A moment bootstrap for the spinless t–V model on the Shastry–Sutherland lattice at n = 1/2

Spinless fermions move on an infinite two-dimensional lattice with sites A, B, C and D in each cell. Each cell's bonds, with the far end's cell offset in brackets, are of two types:
  α (sides): A–B, A–C, B–D, C–D, B–A(1,0), D–C(1,0), C–A(0,1), D–B(0,1)
  β (dimers): A–D, B–C(1,−1)
Each site has five bonds.

  H = Σ_bonds [−t T_ij + V q_i q_j],

with T_ij = c†_i c_j + h.c. and q_i = n_i − ½. Here t = 1 and V = 1. There are n = 1/2 fermions per site, or 2 per cell, and e is the ground-state energy per site. Which families of operators raise the lower bound on e most?

Bounds on e are rounded outwards (lower ones down, upper ones up), and a tiny safety margin can shift even round values. Gaps and percentages come from the rounded bounds.

For any operators O_a, the matrix ⟨O_a† O_b⟩ is positive semidefinite. The expectation values (moments) of a ground state averaged over the symmetries of H obey this. So the least energy of all symmetric moments that do, and that have the given density, is a lower bound, which a sum of squares certifies. Sites are named by position, so B10 is site B of cell (1,0). The equation of motion
  [c(A11), H] = −[c(B01) + c(C10) + c(B11) + c(C11) + c(D11)] + [q(B01) + q(C10) + q(B11) + q(C11) + q(D11)] c(A11)
suggests which O to try.

Positive density matrices on single bonds, kept throughout, give e ≥ −3.1251. At that optimum the amplitudes g = ⟨c†_i c_j⟩ around a site have Σg² = 5 × 0.500² ≈ 1.250, above Pauli's limit ⟨n⟩(1 − ⟨n⟩) = 0.500 × 0.500 ≈ 0.250. Operators are taken from windows: those of radius 0 to 2, counted in bonds, around the sites A00 B00 C00 D00 hold 4, 14 and 28 sites. Taking as O every c_i and c†_i in the largest window gives −1.5864. With windows of radius 0, 1 and 2 this bound is −1.7431, −1.5996 and −1.5864.

Upper bounds come from trial states. Uncorrelated sites, filled at random, have energy 0. A Hartree–Fock state with about equal densities on all sites gives e ≤ −1.0334. Separate strips holding 9/10 of the bonds, in matrix-product states of bond dimension 50, give e ≤ −0.9893. A gap is the distance from a lower bound to −1.0334, relative to the energy 1.0334 gained over the uncorrelated sites.

Each round now tries every remaining family and keeps the best. One-site operators fill the window of radius 2, and the others that of radius 1, which has 25 bonds. Here a pair i, j is a bond; a triple i, j, k is any three connected sites; l is two bonds from i. Adjoints are included. The 6-site ρ is the density matrix of the sites A00 B00 C00 D00 B01 C10. A ground state also has ⟨[H, O]⟩ = 0, which is tried for number-conserving O of low degree whose equation needs no new moments. Each entry is the rise of the rounded lower bound, in percent of the distance 0.5530 from −1.5864 to the upper bound, and 0 stands for anything under 0.05.
family | new moments at first | round 1 | round 2 | round 3
{n_i, c†_i c_j} | 189 | 74.2 | 0.3 | 0
c_i c_j | 49 | 57.4 | 0 | 0
q_i c_j | 299 | 86.7 | kept | kept
q_i q_j | 48 | 61.0 | 0 | 0
c_i c_j c_k | 386 | 61.0 | 0 | 0
c_i c_l | 122 | 0 | 0 | 0
q_i c_l | 588 | 42.2 | 2.4 | kept
6-site ρ | 243 | 79.6 | 0.8 | 0.1
⟨[H, O]⟩ = 0 | 0 | no equations | 0 | 0
Most of what 6-site ρ offered in round 1 is also supplied by q_i c_j. Most of what {n_i, c†_i c_j} offered in round 1 is also supplied by q_i c_j.

In the ladder each row adds to those above it. The last columns are some uncertified means at one optimum. Sums and limits use their unrounded values.
added | moments | largest matrix | seconds for this solve alone | lower bound | gap | T_ij on α | q_i q_j on α | T_ij on β | q_i q_j on β | Σg² | Pauli's limit
bonds only | 5 | 2 | <0.1 | −3.1251 | 202% | 1.000 | −0.250 | 1.000 | −0.250 | 1.250 | 0.250
c_i | 36 | 28 | <0.1 | −1.5864 | 54% | 0.370 | −0.250 | 0.443 | −0.250 | 0.186 | 0.250
q_i c_j | 335 | 78 | 0.4 | −1.1067 | 7.1% | 0.364 | −0.077 | 0.410 | −0.042 | 0.174 | 0.250
q_i c_l | 1210 | 148 | 3 | −1.0937 | 5.8% | 0.362 | −0.068 | 0.422 | −0.046 | 0.175 | 0.250
6-site ρ | 1365 | 148 | 5 | −1.0931 | 5.8% | 0.363 | −0.068 | 0.420 | −0.045 | 0.175 | 0.250
all the others at once | 2059 | 148 | 9 | −1.0925 | 5.7% | 0.363 | −0.066 | 0.422 | −0.045 | 0.176 | 0.250

From the bound −1.0931 after round 3, leaving out c_i costs 0.0587; q_i c_j costs 0.0367; q_i c_l costs 0.0089; 6-site ρ costs 0.0006.

The gap 0.0591 of the best bound splits among the terms of H by the difference of their uncertified means:
term | coefficient per site | mean in the bound | in the best trial state | part of the gap
T_ij on α bonds | −2 | 0.3632 | 0.3509 | 0.025
q_i q_j on α bonds | 2 | −0.0664 | −0.0308 | 0.071
T_ij on β bonds | −0.5 | 0.4218 | 0.4823 | −0.030
q_i q_j on β bonds | 0.5 | −0.0447 | −0.0581 | −0.007

Result: −1.0925 ≤ e ≤ −1.0334, a gap of 5.7%.